A Delsarte–Yudin test of orthogonal simplices with 5 and 7 vertices as a ground state of exp(−4r²) on S⁹

N = 12 classical particles lie on the unit sphere in ℝ¹⁰, and r is the chord between two. The energy E sums exp(−4r²) over all 66 pairs, and E₀ is its minimum. The candidate is the vertices of regular simplices of 5 and 7 points, centred at 0 in mutually orthogonal subspaces.

Bounds are rounded outwards (lower ones down, upper ones up). Unlike other decimals, differences from a bound (also as percentages) use its printed value.

The simplices contain 10 pairs with inner product −1/4 and 21 pairs with inner product −1/6, and the other 35 pairs are orthogonal.

With t = x·y = 1 − r²/2, a pair has f(t) = exp(8t − 8). The zonal polynomials of S⁹ are P₁ = t, P₂ = (10t² − 1)/9, P₃ = (4t³ − t)/3, P₄ = (56t⁴ − 24t² + 1)/33, P₅ = (224t⁵ − 140t³ + 15t)/99, … Decimals are calculated from unrounded values, and then rounded.
t | partners n (mean) | f | P₂ | P₃ | P₄ | P₅
−1/4 | 5/3 | 4.53999×10⁻⁵ | −1/24 | 1/16 | −3/352 | −19/1056
−1/6 | 7/2 | 8.84270×10⁻⁵ | −13/162 | 4/81 | 61/5346 | −457/24057
0 | 35/6 | 0.000335463 | −1/9 | 0 | 1/33 | 0
So E/N = ½ Σ n f = 0.00117101. The candidate's structure factors S_k = 1 + Σ n P_k are S₁ = 0, S₂ = 1/648, S₃ = 1655/1296, S₄ = 102857/85536, S₅ = 695555/769824, so it's a 1-design. Any configuration's S_k are sums of squares, and for h = Σ c_k P_k,
2E/N = 12c₀ − h(1) + Σ n (f − h) + Σ_(k≥1) c_k S_k.
A bound needs h ≤ f and c₁, c₂, … ≥ 0.

Interpolating f at its own −1/4, −1/4, −1/6, −1/6, 0, 0 gives Newton coefficients 4.53999×10⁻⁵, 0.000363199, 0.0018375, 0.00546709, 0.0158227, 0.0317178, and h = 0.00245673 + 0.0122162 P₁ + 0.0258822 P₂ + 0.0349695 P₃ + 0.0248998 P₄ + 0.0140181 P₅. It proves E₀/N ≥ −0.04249, and misses the candidate by (c₂S₂ + c₃S₃ + c₄S₄ + c₅S₅)/2 ≈ 0.0437.

In an ideal 2-design, the 11 partners would have Σt = −1, Σt² = 1/5. Radau quadrature puts them at −1 and the root of 25t + 2, with weights 0.13, 10.87. The divided differences of f at −1, −2/25, −2/25 are
order 0: 1.12535×10⁻⁷, 0.000176887, 0.000176887
order 1: 0.000192146, 0.0014151
order 2: 0.00132929
Newton's products expand as
t + 1 = 1 + P₁
(t + 1)(t + 2/25) = 9/50 + (27/25) P₁ + (9/10) P₂
So h = 0.000431531 + 0.00162778 P₁ + 0.00119636 P₂. The slack f − h = (t + 1)(t + 2/25)² f⁽³⁾(ξ)/6 is nonnegative, like every derivative of f. Hence E₀/N ≥ (12c₀ − h(1))/2 ≈ (12 × 0.000431531 − 0.0032557)/2, and
0.000961 ≤ E₀/N ≤ 0.001172.

These bounds differ by 0.000211, which is 18% of the upper bound. Of the slack, 28.1% comes from t = −1/4, 20.2% from t = −1/6, 51.3% from t = 0 and 0.4% from S₂. The candidate is not a ground state: numerical descent reaches a verified E/N ≤ 0.001077, which is below the candidate's E/N by 9.40×10⁻⁵, or 45% of the gap. So 0.000961 ≤ E₀/N ≤ 0.001077.

Lower degrees give 0.00089 (degree 1, contacts at −0.091).